A particle in a convex hexagon

The vertices are A(8, 0), B(9, 1), C(10, 9), D(2, 10), E(0, 3) and F(0, 1). Bound the lowest eigenvalue λ of the continuum −∇² with hard walls.

Bounds are rounded outwards (lower ones down, upper ones up), and mean energies are rounded up. Gaps and errors come from the printed bounds.

Each side has a linear function d that vanishes on it, and a point's distance from it is d/|∇d|.

side | function | length | value at (5, 5) | length/distance
AB | d₁ = y + 8 − x | √2 | 8 | 1/4
BC | d₂ = y + 71 − 8x | √65 | 36 | 65/36
CD | d₃ = 82 − x − 8y | √65 | 37 | 65/37
DE | d₄ = 7x + 6 − 2y | √53 | 31 | 53/31
EF | d₅ = x | 2 | 5 | 2/5
FA | d₆ = x + 8y − 8 | √65 | 37 | 65/37

The area is S = 79.5, the perimeter P = 34.881, and the last column adds up to Q = 7.6787. As 58d₂ + 65d₄ + 9d₆ = 4436, the inradius is R ≤ 4436/(58√65 + 65√53 + 9√65) ≤ 4.378. With j = 2.4048255… the first zero of J₀, the classical inequalities for convex regions give:

name | inequality | bound
Hersch | λ ≥ (π/2R)² | 0.1287
Makai | λ ≥ (πP/4S)² | 0.1187
Faber–Krahn | λ ≥ πj²/S | 0.2285
Pólya–Szegő | λ ≤ j²Q/2S | 0.2793
Pólya | λ ≤ (πP/2S)² | 0.4750

Next, |∇ψ|² = (∂yψ)² + (∂xψ)². The longest chords in these directions are (37/4)×(0, 1) (between D and (2, 3/4)) and (37/4)×(1, 0) (between E and (37/4, 3)). On a chord t×v, the squared derivative along v costs at least π²/t², so λ ≥ π²(16/1369 + 16/1369) ≥ 0.2306.

Barta's bound is the infimum of −∇²φ/φ for a positive φ. With φ = d₂ d₃^0.9 d₄^0.8 d₅^0.2 d₆^0.9 that ratio is

5.85/d₃² + 8.48/d₄² + 0.16/d₅² + 5.85/d₆² + 92.8/(d₂d₄) + 3.2/(d₂d₅) − 12.96/(d₃d₄) + 0.36/(d₃d₅) + 105.3/(d₃d₆) − 2.24/(d₄d₅) + 12.96/(d₄d₆) − 0.36/(d₅d₆).

Exact Bernstein coefficients on 10 triangles show it to be at least 0.186. At (5.1, 5.1), where d = (8, 35.3, 36.1, 31.5, 5.1, 37.9), it is 0.1871. This bound is below Faber–Krahn's.

Crouzeix–Raviart elements prove λ₂ ≥ 0.587, so Temple's bound is mean − variance/(0.587 − mean). The trial states are d₁d₂d₃d₄d₅d₆ times a polynomial. The mean energy and variance below belong to the polynomial that is best for Temple, and Rayleigh's upper bound has its own.

degree | terms | mean | variance | Temple | Rayleigh | gap/Rayleigh | time
0 | 1 | 0.2720 | 0.0241 | 0.1954 | 0.2720 | 28% | 8 ms
1 | 3 | 0.2636 | 0.0180 | 0.2079 | 0.2547 | 18% | 10 ms
2 | 6 | 0.2795 | 0.018543 | 0.2191 | 0.2507 | 13% | 10 ms
4 | 15 | 0.3194 | 0.021965 | 0.2373 | 0.2479 | 4.3% | 20 ms
6 | 28 | 0.31946 | 0.02094 | 0.2411 | 0.2471 | 2.4% | 40 ms
8 | 45 | 0.3150 | 0.01962 | 0.2428 | 0.24683 | 1.6% | 50 ms

Lehmann–Goerisch with 741 quintic finite-element functions gives 0.2466321 ≤ λ ≤ 0.2466323. Measured from the latter, Temple's error at degree 8 is about 19 times Rayleigh's. At E, with 164.1°, ψ grows as r^1.10, but these polynomials as r².